Local energies for hard-core bosons on a graph of seven sites and nine bonds

The bonds ⟨ij⟩ are 1–2, 1–3, 1–4, 2–3, 2–4, 3–4, 4–5, 5–6, 6–7. N bosons, at most one to a site, have H = Σ [V nᵢnⱼ − t(bᵢ†bⱼ + bⱼ†bᵢ)]. Enclose the lowest eigenvalue E₀ for
  (a) N = 2; t = 1; V = −2
  (b) N = 2; t = 2 on 4–5, 6–7 and 3 elsewhere; V = 2 on 4–5, 6–7 and −4 elsewhere
  (c) N = 2; t = 1 on 4–5, 5–6, 2 on 1–4, 2–4, 3–4 and 3 elsewhere; V = 3 on 4–5, 6–7 and 2 elsewhere

Bounds are rounded outwards (lower ones down, upper ones up). Percentages come from the rounded numbers as printed.

(a) No off-diagonal element is positive, so by Perron–Frobenius some ground state is nonnegative and has every symmetry. Up to the site permutations (1 2 3) and (1 2), the amplitudes (with their weights) are ψ₁ on 1100000 (3), ψ₂ on 1001000 (3), ψ₃ on 1000100 (3), ψ₄ on 1000010 (3), ψ₅ on 1000001 (3), ψ₆ on 0001100 (1), ψ₇ on 0001010 (1), ψ₈ on 0001001 (1), ψ₉ on 0000110 (1), ψ₁₀ on 0000101 (1), ψ₁₁ on 0000011 (1). The weight w counts the configurations that share an amplitude. H is symmetric for the squared norm Σ wψ², and ⟨H⟩ = Σ wψ(Hψ)/Σ wψ². On the amplitudes, H acts as
  (Hψ)₁ = −4ψ₁ − 2ψ₂
  (Hψ)₂ = −2ψ₁ − 4ψ₂ − ψ₃
  (Hψ)₃ = −ψ₂ − 2ψ₃ − ψ₄ − ψ₆
  (Hψ)₄ = −ψ₃ − 2ψ₄ − ψ₅ − ψ₇
  (Hψ)₅ = −ψ₄ − 2ψ₅ − ψ₈
  (Hψ)₆ = −3ψ₃ − 2ψ₆ − ψ₇
  (Hψ)₇ = −3ψ₄ − ψ₆ − ψ₈ − ψ₉
  (Hψ)₈ = −3ψ₅ − ψ₇ − ψ₁₀
  (Hψ)₉ = −ψ₇ − 2ψ₉ − ψ₁₀
  (Hψ)₁₀ = −ψ₈ − ψ₉ − ψ₁₁
  (Hψ)₁₁ = −ψ₁₀ − 2ψ₁₁
The row sums are −6, −7, −5, −5, −4, −6, −6, −5, −4, −3, −3, so E₀ ≥ −7 (Gershgorin).

For any positive ψ, the lowest level is a weighted average of the entry-by-entry ratios Hψ/ψ, as the overlap of ψ with that nonnegative ground state shows. So the least ratio is a lower bound (Barta), while ⟨H⟩ is an upper bound. ψ = (5, 6, 3, 2, 1, 3, 2, 1, 1, 1, 1) gives Hψ = (−32, −37, −17, −10, −5, −17, −11, −6, −5, −3, −3), with ratios of about −6.4, −6.17, −5.67, −5, −5, −5.67, −5.5, −6, −5, −3, −3. The least gives E₀ ≥ −32/5 = −6.4, and ⟨H⟩ = (−480 − 666 − 153 − 60 − 15 − 51 − 22 − 6 − 5 − 3 − 3)/(75 + 108 + 27 + 12 + 3 + 9 + 4 + 1 + 1 + 1 + 1) = −732/121 ≤ −6.0495.

ψ = (9, 10, 4, 2, 1, 4, 2, 1, 1, 1, 1) gives Hψ = (−56, −62, −24, −11, −5, −22, −12, −6, −5, −3, −3), with ratios of about −6.22, −6.2, −6, −5.5, −5, −5.5, −6, −6, −5, −3, −3. The least gives E₀ ≥ −56/9 ≥ −6.2223, and ⟨H⟩ = (−1512 − 1860 − 288 − 66 − 15 − 88 − 24 − 6 − 5 − 3 − 3)/(243 + 300 + 48 + 12 + 3 + 16 + 4 + 1 + 1 + 1 + 1) = −43/7 ≤ −6.1428.

Hence −6.2223 ≤ E₀ ≤ −6.1428, a gap of 1.9% of the trial energy's depth below the best unsymmetrized configuration (at −2). Numerically (uncertified) E₀ ≈ −6.1719, so the lower bound has 63% of the slack.

(b) Now
  (Hψ)₁ = −10ψ₁ − 6ψ₂
  (Hψ)₂ = −6ψ₁ − 10ψ₂ − 2ψ₃
  (Hψ)₃ = −2ψ₂ − 6ψ₃ − 3ψ₄ − 3ψ₆
  (Hψ)₄ = −3ψ₃ − 6ψ₄ − 2ψ₅ − 3ψ₇
  (Hψ)₅ = −2ψ₄ − 6ψ₅ − 3ψ₈
  (Hψ)₆ = −9ψ₃ + 2ψ₆ − 3ψ₇
  (Hψ)₇ = −9ψ₄ − 3ψ₆ − 2ψ₈ − 2ψ₉
  (Hψ)₈ = −9ψ₅ − 2ψ₇ − 2ψ₁₀
  (Hψ)₉ = −2ψ₇ − 4ψ₉ − 2ψ₁₀
  (Hψ)₁₀ = −2ψ₈ − 2ψ₉ − 3ψ₁₁
  (Hψ)₁₁ = −3ψ₁₀ + 2ψ₁₁
The row sums are −16, −18, −14, −14, −11, −10, −16, −13, −8, −7, −1, so E₀ ≥ −18.

ψ = (2, 2, 1, 1, 1, 1, 1, 1, 1, 1, 1) gives Hψ = (−32, −34, −16, −14, −11, −10, −16, −13, −8, −7, −1), with ratios −16, −17, −16, −14, −11, −10, −16, −13, −8, −7, −1. The least gives E₀ ≥ −17, and ⟨H⟩ = (−192 − 204 − 48 − 42 − 33 − 10 − 16 − 13 − 8 − 7 − 1)/(12 + 12 + 3 + 3 + 3 + 1 + 1 + 1 + 1 + 1 + 1) = −574/39 ≤ −14.7179.

ψ = (18, 19, 6, 3, 2, 4, 3, 2, 1, 1, 1) gives Hψ = (−294, −310, −95, −49, −24, −55, −45, −26, −12, −9, −1), with ratios of about −16.33, −16.32, −15.83, −16.33, −12, −13.75, −15, −13, −12, −9, −1. The least gives E₀ ≥ −49/3 ≥ −16.3334, and ⟨H⟩ = (−15876 − 17670 − 1710 − 441 − 144 − 220 − 135 − 52 − 12 − 9 − 1)/(972 + 1083 + 108 + 27 + 12 + 16 + 9 + 4 + 1 + 1 + 1) ≤ −16.2354.

Hence −16.3334 ≤ E₀ ≤ −16.2354, a gap of 0.80% of the trial energy's depth below the best unsymmetrized configuration (at −4). Numerically E₀ ≈ −16.2773, so the lower bound has 57% of the slack.

(c) Now
  (Hψ)₁ = −4ψ₁ − 4ψ₂
  (Hψ)₂ = −4ψ₁ − 4ψ₂ − ψ₃
  (Hψ)₃ = −ψ₂ − 6ψ₃ − ψ₄ − 2ψ₆
  (Hψ)₄ = −ψ₃ − 6ψ₄ − 3ψ₅ − 2ψ₇
  (Hψ)₅ = −3ψ₄ − 6ψ₅ − 2ψ₈
  (Hψ)₆ = −6ψ₃ + 3ψ₆ − ψ₇
  (Hψ)₇ = −6ψ₄ − ψ₆ − 3ψ₈ − ψ₉
  (Hψ)₈ = −6ψ₅ − 3ψ₇ − ψ₁₀
  (Hψ)₉ = −ψ₇ + 2ψ₉ − 3ψ₁₀
  (Hψ)₁₀ = −ψ₈ − 3ψ₉ − ψ₁₁
  (Hψ)₁₁ = −ψ₁₀ + 3ψ₁₁
The row sums are −8, −9, −10, −12, −11, −4, −11, −10, −2, −5, 2, so E₀ ≥ −12.

ψ = (1, 1, 3, 6, 6, 2, 5, 5, 1, 1, 1) gives Hψ = (−8, −11, −29, −67, −64, −17, −54, −52, −6, −9, 2), with ratios of about −8, −11, −9.67, −11.17, −10.67, −8.5, −10.8, −10.4, −6, −9, 2. The least gives E₀ ≥ −67/6 ≥ −11.1667, and ⟨H⟩ = (−24 − 33 − 261 − 1206 − 1152 − 34 − 270 − 260 − 6 − 9 + 2)/(3 + 3 + 27 + 108 + 108 + 4 + 25 + 25 + 1 + 1 + 1) = −3253/306 ≤ −10.6307.

ψ = (2, 3, 6, 17, 16, 4, 14, 13, 2, 2, 1) gives Hψ = (−20, −26, −64, −184, −173, −38, −147, −140, −16, −20, 1), with ratios of about −10, −8.67, −10.67, −10.82, −10.81, −9.5, −10.5, −10.77, −8, −10, 1. The least gives E₀ ≥ −184/17 ≥ −10.8236, and ⟨H⟩ = (−120 − 234 − 1152 − 9384 − 8304 − 152 − 2058 − 1820 − 32 − 40 + 1)/(12 + 27 + 108 + 867 + 768 + 16 + 196 + 169 + 4 + 4 + 1) = −7765/724 ≤ −10.7251.

Hence −10.8236 ≤ E₀ ≤ −10.7251, a gap of 0.92% of the trial energy's depth below the best unsymmetrized configuration (at 0). Numerically E₀ ≈ −10.7533, so the lower bound has 71% of the slack.